Stretching zero-point energy of 2-bromopropene

Consider the 8 bonds of 2-bromopropene (SMILES C=C(C)Br), leaving out all other motion: 1 is C–Br (1.925 Å, a = 1.62 Å⁻¹); 2 is C–C (1.334 Å, a = 1.85 Å⁻¹); 3 is C–C (1.498 Å, a = 1.76 Å⁻¹); 4 is C–H (1.094 Å, a = 1.92 Å⁻¹); 5 is C–H (1.091 Å, a = 1.91 Å⁻¹); 6 and 7 are C–H (1.102 Å, a = 1.94 Å⁻¹); 8 is C–H (1.101 Å, a = 1.93 Å⁻¹). With Δrᵢ a bond's extension and aᵢ its Morse parameter, let xᵢ = aᵢΔrᵢ ∈ ℝ, pᵢ = −i∂/∂xᵢ and yᵢ = 1 − exp(−xᵢ). Wilson's kinetic matrix and B3LYP/def2-SVP force constants, rounded and without couplings under 0.4%, give symmetric matrices g and f. In cm⁻¹, H = p·gp + y·fy, with

p·gp = 4.25p₁² + 9.62p₂² + 8.7p₃² + 66.8p₄² + 66.1p₅² + 68.2(p₆² + p₇²) + 67.5p₈² − 4.1p₁p₂ − 3.2p₁p₃ − 5.5p₂p₃ − 4.9p₂p₄ − 5.3p₂p₅ − 3.4(p₃p₆ + p₃p₇ + p₆p₈ + p₇p₈) − 3.3p₃p₈ − 4.8p₄p₅ − 3.1p₆p₇,
y·fy = 26900y₁² + 72400y₂² + 39600y₃² + 38100y₄² + 39300y₅² + 35200(y₆² + y₇²) + 35900y₈² + 6700y₁y₂ + 4200y₁y₃ + 3700y₂y₃ + 820y₂y₄ + 520y₂y₅ + 1400(y₃y₆ + y₃y₇) + 740y₃y₈ + 460y₆y₇.

Bound its lowest eigenvalue E. All claims are about this model, not about experiment.

Bounds, including any figure marked "at least", are rounded outwards (lower ones down, upper ones up); within lower bounds, ε and d·η/2 are rounded up, and the bonds' energies down. The percentages below come from the printed numbers.

Uncoupled, each bond would be a Morse oscillator with energy √(gᵢᵢfᵢᵢ) − gᵢᵢ/4, in all 337.057 + 832.154 + 584.783 + 1578.631 + 1595.222 + 2·1532.350 + 1539.804 = 9532.351. Since |2gᵢⱼpᵢpⱼ| ≤ ε(gᵢᵢpᵢ² + gⱼⱼpⱼ²) for ε = |gᵢⱼ|/√(gᵢᵢgⱼⱼ), and likewise for f, paying for the cross terms leaves the shares (0.415, 0.175, 0.226, 0.866, 0.857, 0.881, 0.881, 0.879) of the gᵢᵢ and (0.859, 0.876, 0.852, 0.992, 0.995, 0.974, 0.974, 0.99) of the fᵢᵢ. So E ≥ 201.43 + 326.33 + 257.07 + 1464.18 + 1474.16 + 2·1420.24 + 1437.31 = 8000.96, and with one quantum in bond 1 the next level is at least 8401.19.

Completing a square with any vector field F(x) gives p·gp ≥ div F − F·g⁻¹F. Take F = N(y − η) for a matrix N with diagonal d, so that div F = Σdᵢ(1 − yᵢ), and put η = f⁻¹d/2. What remains is a quadratic form, and

E ≥ tr N − d·η/2 whenever f − Nᵀg⁻¹N ⪰ 0.

For N = diag(171.5, 470.9, 310.7, 1490.9, 1499, 1471.8, 1471.8, 1470.5) that matrix has the pivots 17700, 39100, 22600, 3720, 2410, 2720, 2190, 3.27, and E ≥ 8357.1 − 75.70. The choice N = √(gf) makes the matrix vanish. Its trace is half the sum of the harmonic frequencies 569.8, 1101.5, 1692.2, 3033.5, 3123.6, 3151.8, 3155.7, 3267.2, which before their rounding is at least 9547.69. It has d = (311.27, 814.52, 564.38, 1593.96, 1610.27, 1548.62, 1548.62, 1556.04) and η = (0.00471, 0.00507, 0.00567, 0.0209, 0.0205, 0.0217, 0.0217, 0.0216), whose unrounded values give d·η/2 ≤ 87.99.

From above, take the product of exp(−bᵢ(1 − mᵢ)xᵢ + bᵢyᵢ), with b = (79.56, 86.75, 67.47, 23.88, 24.38, 22.72, 22.72, 23.06) and means ⟨y⟩ = m = (0.00518, 0.00518, 0.00592, 0.0209, 0.0205, 0.0217, 0.0217, 0.0216). Its energy is 4722.56 (kinetic) + 4722.83 (variances) + 88.35 (m·fm). Ritz's method multiplies it by polynomials in y. Each distance below is to the best opposite bound, 9459.70 or 9459.97, relative to the anharmonic correction 87.99.

method | bound | distance | time
N diagonal | ≥ 8281.40 | 1340% | 30 ms
N on bonds that meet (32 entries) | ≥ 9454.3 | 6.4% | 40 ms
N full (64 entries) | ≥ 9459.70 | 0.31% | 40 ms
degree 0 (1 function) | ≤ 9533.8 | 84% | 40 ms
degree 2 (45 functions) | ≤ 9465.7 | 6.8% | 50 ms
degree 4 (495 functions) | ≤ 9460.43 | 0.83% | 80 ms
degree 6 (3003 functions) | ≤ 9459.97 | 0.31% | 200 ms

Temple's inequality cannot start, since 8401.19 is 1060 below the trial energy. So 9459.70 ≤ E ≤ 9459.97 for 2-bromopropene, and the uncoupled value is too high by at least 72.

Forcing some entries of N to zero, and maximizing its trace again, shows what the 5 kinds of pair with the largest |NᵢⱼNⱼᵢ| are worth; the loss is the fall in the lower bound. Couplings are relative to the geometric mean of the diagonal, and the correlation of the y's is the Ritz state's.

pairs | bonds | in g | in f | correlation | loss
(2,3) | C–C, C–C | −0.301 | 0.035 | −0.170 | 200
(1,2) | C–Br, C–C | −0.321 | 0.076 | −0.196 | 150
(1,3) | C–Br, C–C | −0.263 | 0.064 | −0.187 | 120
(2,5) | C–C, C–H | −0.105 | 0.005 | −0.053 | 89
(2,4) | C–C, C–H | −0.097 | 0.008 | −0.051 | 76

For other masses, recalculate the full N, and the Ritz value at degree 6 with b and m adapted to the new g. A deuteron on bond 4 makes g₄₄ = 35.99 and 9040.53 ≤ E ≤ 9040.80. A deuteron on bond 5 makes g₅₅ = 35.61 and 9035.70 ≤ E ≤ 9035.97. A deuteron on bond 6 makes g₆₆ = 36.75 and 9054.10 ≤ E ≤ 9054.37. A deuteron on bond 8 makes g₈₈ = 36.37 and 9052.22 ≤ E ≤ 9052.48. In this model deuterium therefore prefers bond 5 (C–H), by at least 4.5 cm⁻¹.

Gaps and ratios use the printed bounds unless stated. Intermediate decimals and uncertified values are each rounded from full precision. The final lower bound is that of the full N, kept to eight decimals.